Handy–Bessis bounds for the potential 40x on 0 < x < 1

A particle is held in 0 < x < 1 by hard walls, where ψ = 0. It has H = ½p² + V, with V = 40x and ħ = m = 1. Bound the lowest level, E₀.

Bounds, including derived ones, are rounded outwards (lower ones down, upper ones up). Widths and widening factors come from the printed numbers.

The lowest state has no node, so μₜ = ∫xᵗψ dx are the moments of a positive measure. For a test function h, (H − E)h = R with
  R = −0.5h″ + (40x − E)h.
At E = E₀, ∫Rψ dx = −σ₋h(0) − σ₊h(1), where σ₋ = 0.5|ψ′| at x = 0 and σ₊ = 0.5|ψ′| at x = 1. Taking h = xᵗ gives
  40μₜ₊₁ − Eμₜ − 0.5t(t − 1)μₜ₋₂ + σ₋δₜ₀ + σ₊ = 0
With μ₀ = 1, in terms of E, μ₁ and μ₂,
  σ₊ = Eμ₁ − 40μ₂
  σ₋ = E − 40μ₁ − Eμ₁ + 40μ₂
  μ₃ = 0.025 − 0.025Eμ₁ + μ₂ + 0.025Eμ₂
  μ₄ = (E + 120μ₁ − 40Eμ₁ − E²μ₁ + 1600μ₂ + 40Eμ₂ + E²μ₂)/1600

Their Hankel matrix must be positive, also when weighted by x − x². For instance,
  μ₁μ₃ − μ₂² = 0.025μ₁ − 0.025Eμ₁² + μ₁μ₂ + 0.025Eμ₁μ₂ − μ₂² ≥ 0
  μ₂μ₄ − μ₃² = (−1 + 2Eμ₁ − 80μ₂ − Eμ₂ − E²μ₁² + 120μ₁μ₂ + 40Eμ₁μ₂ + E²μ₁μ₂ − 40Eμ₂²)/1600 ≥ 0
Where that fails, some h has R > 0 and is not negative at a wall, which the integral above forbids at E₀. At E = 18,
  h = x³ − 1.7x² + 0.8x + 0.004
  h″ = 6x − 3.4
  R = 40x⁴ − 86x³ + 62.6x² − 17.24x + 1.628
R is positive for 0 < x < 1, with minimum 0.040 at x ≈ 0.235. As h > 0 too, the local energy E + R/h exceeds E, and E₀ > 18 (Barta).
At E = 21.4,
  h = −x⁷ + 100x⁶ − 360x⁵ + 472x⁴ − 237x³ − 1.5x² + 27.5x + 0.01
  h″ = −42x⁵ + 3000x⁴ − 7200x³ + 5664x² − 1422x − 3
  R = −40x⁸ + 4021.4x⁷ − 16540x⁶ + 26605x⁵ − 21080.8x⁴ + 8611.8x³ − 1699.9x² + 122.9x + 1.286
R is positive for 0 < x < 1, with minimum 0.14 at x ≈ 0.612. Also h > 0, so E₀ > 21.4.
At E = 26,
  h = x⁵ − 2.7x⁴ + 2.1x³ − 0.1x² − 0.3x + 0.002
  h″ = 20x³ − 32.4x² + 12.6x − 0.2
  R = 40x⁶ − 134x⁵ + 154.2x⁴ − 68.6x³ + 6.8x² + 1.58x + 0.048
R is positive for 0 < x < 1. Here h(0) = 0.002 and h(1) = 0.002, and h changes sign at x ≈ 0.00665 and 0.875. Kept only where h < 0, so that hR < 0, the test function is a trial state of energy below E, so E₀ < 26.
At E = 22,
  h = x⁷ − 200x⁶ + 700x⁵ − 906x⁴ + 468x³ − 20.4x² − 42.54x + 0.02
  h″ = 42x⁵ − 6000x⁴ + 14000x³ − 10872x² + 2808x − 40.8
  R = 40x⁸ − 8022x⁷ + 32400x⁶ − 51661x⁵ + 41652x⁴ − 18112x³ + 4183.2x² − 467.32x + 19.96
R is positive for 0 < x < 1, with minimum 0.028 at x ≈ 0.416. Here h(0) = 0.02 and h(1) = 0.08, and h changes sign at x ≈ 4.70×10⁻⁴ and 0.981, so E₀ < 22.
The table has the best bounds found as more moments are used, each with an exactly checked h. Diagonalization guides the search for E. The interval's width is relative to the first excitation energy, E₁ − E₀ ≈ 18.7.

moments up to | matrix size | E₀ | width | seconds
x² | 2 | ≥ −0.2 | — | 0.06
x⁴ | 3 | ≥ 18.9 | — | 0.03
x⁶ | 4 | [20.6, 24.9] | 0.23 | 0.04
x⁸ | 5 | [21.49, 21.94] | 0.024 | 0.04
x¹⁰ | 6 | [21.770, 21.7800] | 5.3×10⁻⁴ | 0.05
x¹² | 7 | [21.7745, 21.7768] | 1.2×10⁻⁴ | 0.06
x¹⁴ | 8 | [21.77537, 21.775461] | 4.9×10⁻⁶ | 0.07
x¹⁶ | 9 | [21.7754252, 21.7754260] | 4.3×10⁻⁸ | 0.09

With moments up to x⁸: leaving out the matrix weighted by x − x² widens the interval to [20.4, 21.96], by a factor of 3.5.

Let E* be the lowest level for V = 20x. With test functions h,
  R = −0.5h″ + (20x − E)h
  20μₜ₊₁ − Eμₜ − 0.5t(t − 1)μₜ₋₂ + σ₋δₜ₀ + σ₊ = 0
  σ₊ = Eμ₁ − 20μ₂
  σ₋ = E − 20μ₁ − Eμ₁ + 20μ₂
  μ₃ = 0.05 − 0.05Eμ₁ + μ₂ + 0.05Eμ₂
At E = 13.6,
  h = −x⁵ + 2.5x⁴ − 1.7x³ − 0.34x² + 0.54x + 0.0003
  h″ = −20x³ + 30x² − 10.2x − 0.68
  R = −20x⁶ + 63.6x⁵ − 68x⁴ + 26.32x³ + 0.424x² − 2.238x + 0.33592
R is positive for 0 < x < 1, with minimum 0.0020 at x ≈ 0.286. Also h > 0, so E* > 13.6.
At E = 15,
  h = x⁵ − 2.8x⁴ + 2.27x³ − 0.03x² − 0.44x + 0.001
  h″ = 20x³ − 33.6x² + 13.62x − 0.06
  R = 20x⁶ − 71x⁵ + 87.4x⁴ − 44.65x³ + 8.45x² − 0.19x + 0.015
R is positive for 0 < x < 1, with minimum 0.0074 at x ≈ 0.493. Here h(0) = 0.001 and h(1) = 0.001, and h changes sign at x ≈ 0.00227 and 0.991, so E* < 15.
Moments up to x¹⁶ put E* in [14.0833888, 14.0833891], and E* − E₀ in [−7.6920372, −7.6920361].